A correlation in the Ising antiferromagnet in a field on a three-dimensional net with coordination 3 and 4

The infinite net has sites A, B, C and D in each cell (x,y,z). The bonds are A–B(0,1,0), A–C, A–D(0,0,−1), B–B(1,0,0), B–C, C–D, D–D(1,0,0) and their translates, where a bare letter means cell 0. Each site has a spin + or −, and δᵢⱼ is 1 for equal spins and 0 otherwise, while uᵢ is 1 for + and 0 for −. The Boltzmann weight has a factor (2/3)^δᵢⱼ for each bond and (5/3)^uᵢ for each site. Up to a shift of the energy's zero, that is H = −ΣJσᵢσⱼ − hΣσᵢ with βJ = −0.203 and βh = 0.255. Bound ⟨δᵢⱼ⟩ on sites A and B(0,1,0), averaged over the lattice's symmetries, in any periodic Gibbs state.

Bounds are rounded outwards (lower ones down, upper ones up), and the gaps between them come from the printed numbers.

Averaging over lattice symmetries keeps a state Gibbs. In a Gibbs state any finite set of free sites has Boltzmann probabilities given its boundary (the Dobrushin–Lanford–Ruelle equations), but the boundary's distribution is unknown. So any quantity's average lies between its least and greatest conditional mean, and terms that average to zero by symmetry may be added to it first. The tables give these conditional means, with one boundary state for each distinct row of means, and in each ⟨X⟩ is the wanted average.

Let site 0 = A be free, with the boundary 1 = B(0,1,0), 2 = C, 3 = D(0,0,−1). Take X = (δ₀₁ + δ₀₃)/2, Y = u₀ and V = u₂. By symmetry ⟨Y⟩ = ⟨V⟩.
boundary | odds +:− | X | Y | V | X + (2/17)(Y − V) | X − (1/33)(Y − V)
+++ | 40:81 | 40/121 | 40/121 | 1 | 0.252 | 0.351
++− | 10:9 | 1/2 | 10/19 | 1 | 0.444 | 215/418
+−+ | 10:9 | 10/19 | 10/19 | 0 | 0.588 | 0.510
+−− | 5:2 | 1/2 | 5/7 | 0 | 0.584 | 0.478
−+− | 5:2 | 2/7 | 5/7 | 1 | 0.252 | 0.294
−−− | 45:8 | 8/53 | 45/53 | 0 | 226/901 | 0.125
X + (2/17)(Y − V) is least at −−−, so ⟨X⟩ ≥ 226/901. X − (1/33)(Y − V) is greatest at ++−, so ⟨X⟩ ≤ 215/418.

Let sites 0 = A and 1 = B(0,1,0) be free, with the boundary 2 = C, 3 = D(0,0,−1), 4 = B(1,1,0), 5 = B(−1,1,0), 6 = C(0,1,0). Take X = δ₀₁, Y = (δ₀₃ + δ₁₆)/2, V = u₁ and W = (u₄ + u₅)/2. By symmetry ⟨X⟩ = ⟨Y⟩ and ⟨V⟩ = ⟨W⟩.
boundary | odds ++:+−:−+:−− | X | Y | V | W | X + (4/51)(X − Y) − (1/36)(V − W) | X − (6/25)(X − Y) − (1/18)(V − W)
+++++ | 800:2430:1620:2187 | 0.4245 | 0.4014 | 0.3439 | 1 | 0.445 | 0.455
++++− | 200:270:405:243 | 0.3962 | 0.4396 | 0.5411 | 1 | 0.406 | 0.432
+++−+ | 200:270:405:243 | 0.396 | 25/52 | 0.541 | 1/2 | 0.388 | 0.414
+++−− | 200:120:405:108 | 44/119 | 274/833 | 605/833 | 1/2 | 0.367 | 0.347
++−−+ | 200:120:405:108 | 44/119 | 0.555 | 605/833 | 0 | 0.3350 | 0.374
++−−− | 600:160:1215:144 | 0.3511 | 0.2511 | 0.8565 | 0 | 0.3352 | 0.280
+−+++ | 400:1215:360:486 | 0.360 | 0.326 | 0.309 | 1 | 0.382 | 0.390
+−++− | 100:135:90:54 | 154/379 | 333/758 | 190/379 | 1 | 0.418 | 0.442
+−+−+ | 100:135:90:54 | 154/379 | 167/379 | 190/379 | 1/2 | 0.404 | 0.414
+−+−− | 50:30:45:12 | 62/137 | 99/274 | 95/137 | 1/2 | 0.454 | 0.420
+−−−+ | 50:30:45:12 | 62/137 | 76/137 | 95/137 | 0 | 0.425 | 0.439
+−−−− | 150:40:135:16 | 166/341 | 207/682 | 285/341 | 0 | 0.478 | 0.396
−++++ | 400:1215:360:486 | 0.360 | 0.483 | 0.309 | 1 | 0.370 | 0.428
−+++− | 100:135:90:54 | 154/379 | 212/379 | 190/379 | 1 | 0.408 | 0.471
−++−+ | 100:135:90:54 | 154/379 | 425/758 | 190/379 | 1/2 | 0.394 | 0.443
−++−− | 50:30:45:12 | 62/137 | 61/137 | 95/137 | 1/2 | 0.448 | 0.440
−+−−+ | 50:30:45:12 | 62/137 | 175/274 | 95/137 | 0 | 0.419 | 0.459
−+−−− | 150:40:135:16 | 166/341 | 123/341 | 285/341 | 0 | 0.473 | 0.410
−−+++ | 400:1215:160:216 | 56/181 | 0.235 | 0.281 | 1 | 0.3352 | 0.331
−−++− | 100:135:40:24 | 124/299 | 223/598 | 140/299 | 1 | 0.433 | 0.434
−−+−+ | 100:135:40:24 | 124/299 | 102/299 | 140/299 | 1/2 | 0.421 | 0.399
−−+−− | 75:45:30:8 | 83/158 | 91/316 | 105/158 | 1/2 | 0.539 | 0.459
−−−−+ | 75:45:30:8 | 83/158 | 143/316 | 105/158 | 0 | 0.513 | 0.471
−−−−− | 675:180:270:32 | 707/1157 | 257/1157 | 945/1157 | 0 | 0.619 | 1093/2314
X + (4/51)(X − Y) − (1/36)(V − W) is least at ++−−+, so ⟨X⟩ ≥ 0.3350. X − (6/25)(X − Y) − (1/18)(V − W) is greatest at −−−−−, so ⟨X⟩ ≤ 1093/2314.

Using every such identity gives a linear program for the boundary states' probabilities. Each row below adds one set of free sites, which replaces any that it contains. Gaps are relative to |⟨δᵢⱼ⟩ − 1/2|, the distance from random states, which is 0.0900 at the last row's midpoint.
region added | unknowns | ⟨δᵢⱼ⟩ ≥ | ⟨δᵢⱼ⟩ ≤ | gap | time
each single site | 15 | 0.251 | 0.504 | 281% | 0.01 s
A, C | 16 | 0.298 | 0.494 | 218% | 0.01 s
A, B(0,1,0) | 31 | 0.361 | 0.458 | 108% | 0.01 s
B, B(1,0,0) | 55 | 0.366 | 0.448 | 91% | 0.03 s
A, B(0,1,0), C(0,1,0) | 61 | 0.371 | 0.441 | 78% | 0.03 s
A, B, C | 102 | 0.379 | 0.438 | 66% | 0.05 s
A, A(0,1,0), B(0,1,0), C(0,1,0) | 120 | 0.383 | 0.437 | 60% | 0.04 s
A, C, A(0,1,0), B(0,1,0), C(0,1,0) | 132 | 0.383 | 0.436 | 59% | 0.06 s
A, A(0,1,0), B(0,1,0), C(0,1,0), D(0,1,0), A(0,1,1) | 468 | 0.397 | 0.421 | 27% | 0.5 s
A, C, D, A(0,0,1), A(0,1,1), B(0,1,1), C(0,1,1) | 1,140 | 0.399 | 0.421 | 24% | 6 s

In row 8, the range is [0.349, 0.518] from one region and its own symmetries alone, [0.372, 0.450] with identities between single sites and [0.383, 0.436] with those between pairs. With the weight (2/3)^(δᵢⱼ) changed to w^(δᵢⱼ), row 8 gives [0.077, 0.381] at w = 1/3, [0.242, 0.403] at w = 1/2, [0.456, 0.471] at w = 4/5 and [0.487, 0.493] at w = 7/8.